Temple and Schur bounds for Cr₂Ni₂ as a centred triangle

Sites 1, 3 are Cr³⁺ (s = 3/2); sites 2, 4 are Ni²⁺ (s = 1). H = Σ J Sᵢ·Sⱼ over 6 bonds (model values, cm⁻¹):
J = 16 on 1–3
J = 12 on 1–2, 1–4, 2–3, 2–4
J = 10 on 3–4
Bound E(S), the lowest energy of total spin S, and find the ground state's spin.

Bounds are rounded outwards (lower ones down, upper ones up), and the terms of Schur's sum are rounded up. Errors and differences come from the printed numbers.

With S(…) summing spins, H is H₀ = 16 S₁·S₃ + 10 S(1,3)·S₄ + 12 S(1,3,4)·S₂ plus V = 2 S₁·S₄. If S(1,3) and S(1,3,4) have spins a and b, H₀ has Kambe's levels ε = 3 a(a+1) − b(b+1) + 6 S(S+1) − 82. Also 2 S₁·S₄ ≥ −2×1×(3/2 + 1) = −5.

By Weyl, a sector's nth level is at least its nth ε − 5; ρ is this bound for n = 2. Its first Kambe state has ⟨H⟩ = η ≥ E, where each bond of V adds J × projection factors × the dot product of the groups it joins. V's squared elements w to other states follow from 6j symbols, and only nonzero ones are listed. Temple gives E ≥ η − Σw/(ρ − η) if η < ρ. The Schur complement gives E ≥ L if L < ρ and Σ w/(ε − 5 − L) ≤ η − L.

S = 0, 3 multiplets: (a, b) = (0, 1) at ε = −84, (1, 1) at −78, (2, 1) at −66.
  η = −84 + 0 = −84, and ρ = −83.
  To (1, 1) at −78: w = 2²×5/2 = 10
  Temple: E ≥ −84 − 10/1 ≥ −94.00, worse than Weyl's −89.
  Schur: L = −86.71 works, as 10/3.71 ≤ 2.6955 ≤ 2.71.

S = 1, 7 multiplets: (a, b) = (0, 1) at ε = −72, (1, 2) at −70, (1, 1) at −66, (1, 0) at −64, …
  η = −72 + 0 = −72, and ρ = −75.
  To (1, 1) at −66: w = 2²×5/2 = 10
  Temple fails, as η ≥ ρ.
  Schur: L = −75.01 works, as 10/4.01 ≤ 2.494 ≤ 3.01. Only L < ρ stops L from rising, although V doesn't couple the first state to the second.

Diagonalization certifies −85.5781 ≤ E(0) ≤ −85.5780. Errors from that upper end, relative to η − E ≈ −84 + 85.578 = 1.578, with Schur and Ritz keeping the lowest Kambe states exactly:
  Weyl: ≥ −89 (217%)
  Temple: ≥ −94.00 (534%)
  1 state: ≥ −86.71 (72%), ≤ −84 (100%)
  2 states: ≥ −85.5847 (0.42%), ≤ −85.531 (3.0%)
Second-order perturbation theory, −84 − 10/6 ≈ −85.667, is too low by 5.6% of η − E.

For other spins Weyl gives E(2) ≥ −53 from (0, 1), E(3) ≥ −15 from (1, 2), E(4) ≥ 39 from (2, 3), and no less for the rest. So S = 0 is lowest, by between −75.01 + 85.578 = 10.568 and −72 + 85.5781 = 13.5781 cm⁻¹.